Ising model on the centred square lattice, with J₁, J₂, W and h

The infinite centred square lattice consists of the integer points (x, y), of type A where x + y is even and B where it is odd, with metric R² = x² + y². Each site has a spin σ = ±1, and H = Σ J σᵢσⱼ + Σ W σᵢσⱼσₖ − Σ h σᵢ, counting each pair once, with couplings labelled by symmetry class. W acts on every image of the right triangle (0,0), (1,0), (1,1) (2 per site).

class | R² | example | pairs per site
1 | 1 | (0,0) to (1,0), A–B | 2
2 | 2 | (0,0) to (1,1), A–A | 1

Bound the ground-state energy per site, E₀, for (J₁, J₂, W, h) = (−4, 3, −1, 1), (3, 1, 1, 13) and (5, 2, −1, 2).

With spatial averages M = ⟨σ⟩, C = ⟨σᵢσⱼ⟩ and T = ⟨σᵢσⱼσₖ⟩, the energy per site is E = 2J₁C₁ + J₂C₂ + 2WT − (1/2)hM_A − (1/2)hM_B. An inequality that holds in every state of a small cluster can be averaged over all the cluster's symmetry images. That makes it a linear constraint on these moments in any configuration, periodic or not. Below, a, b, c, … are the values on a cluster's sites, in order, and brackets give the classes of their pairs. Each step adds a constraint that the last optimum violates, and minimizes E again. The steps were picked from a wider search, with the final certificate known.

For (−4, 3, −1, 1), E = −(1/2)M_A − (1/2)M_B − 8C₁ + 3C₂ − 2T. Term by term, E ≥ −14 at the moments (M_A, M_B, C₁, C₂, T) = (1, 1, 1, −1, 1).
On the pair a (0,0), b (1,1) [types AA; in class 2], L₁ = ⟨(1−a)(1−b)⟩ = 1 − 2M_A + C₂ ≥ 0. It was −2 at the last optimum; now linear programming gives E ≥ −27/2 at (0, 1, 1, −1, 1).
On (0,0), (1,0) [types AB; in class 1], L₂ = ⟨(1+a)(1−b)⟩ = 1 + M_A − M_B − C₁ ≥ 0. It was −1; now E ≥ −13 at (0, 0, 1, −1, 1).
On the right triangle a (0,0), b (1,0), c (1,1) [types ABA; ab, bc in class 1; ac in 2], ⟨(a−b+c)²⟩ = 3 − 4C₁ + 2C₂ ≥ 1, as the sum is odd, so L₃ = 1 − 2C₁ + C₂ ≥ 0. It was −2; now E ≥ −8 at (1, 1, 1, 1, 1).
The certificate is E + 8 = (1/4)L₁ + (11/4)L₃ + (1/2)(1 − M_B) + (5/2)(1 − C₁) + 2(1 − T), in which no term is negative. From above, a search of periodic cells suggests σ = +1 everywhere. Per cell 0 of 4 and 0 of 2 pairs are antiparallel, which matches the optimum, so E₀ = −8.
Relative to the ordering energy (a uniformly random configuration’s energy minus this one’s), 8, the gap went 75%, 69%, 63%, 0, and dropping one constraint reopens it to 63% (L₃). Dropping just L₁ costs nothing. For general couplings the multipliers are h/4 on L₁, (4J₂ − h)/4 on L₃, h/2 on (1 − M_B), (h − 4J₁ − 4J₂)/2 on (1 − C₁) and −2W on (1 − T). Varying J₂ alone, the proof holds for 1/4 ≤ J₂ ≤ 17/4.

For (3, 1, 1, 13), E = −(13/2)M_A − (13/2)M_B + 6C₁ + C₂ + 2T. With L₁ to L₃, E ≥ −20 at (1, 1, −1, 1, −1).
On the sites of L₂, L₄ = ⟨(1−a)(1−b)⟩ = 1 − M_A − M_B + C₁ ≥ 0. It was −2; now E ≥ −19/2 at (0, 1, 0, −1, −1).
The certificate is E + 19/2 = (1/4)L₁ + 6L₄ + (1/2)(1 − M_B) + (3/4)(1 + C₂) + 2(1 + T). Take σ = −1 only at (0,0), with periods (2,0), (0,2) (4-site √2×√2 cell). Per cell 4 of 8 and 4 of 4 pairs are antiparallel, which matches the optimum, so E₀ = −19/2.
Relative to the ordering energy, 19/2, the gap went 111%, 0, and dropping one constraint reopens it to 111% (L₄). Dropping just L₁ costs nothing. As M_A = −(1/2)L₁ + (1/2)(1 + C₂), any configuration within ε of E₀ has −2ε ≤ M_A ≤ (2/3)ε.

For (5, 2, −1, 2), E = −M_A − M_B + 10C₁ + 2C₂ − 2T. With L₁ to L₄, E ≥ −14 at (0, 0, −1, −1, 1).
On the sites of L₃, (a+b+c)² ≥ 1 gives L₅ = 1 + 2C₁ + C₂ ≥ 0. It was −2; now E ≥ −10 at (1, −1, −1, 1, 1).
The certificate is E + 10 = L₄ + 2L₅ + 5(1 + C₁) + 2(1 − T). Take σ = −1 on type A and σ = +1 on type B. Per cell 4 of 4 and 0 of 2 pairs are antiparallel, and the moments are (−1, 1, −1, 1, 1), so E₀ = −10.
Relative to the ordering energy, 10, the gap went 40%, 0, and dropping one constraint reopens it to 20% (L₄) or 40% (L₅).

The searches whose results were kept took 0.4 s.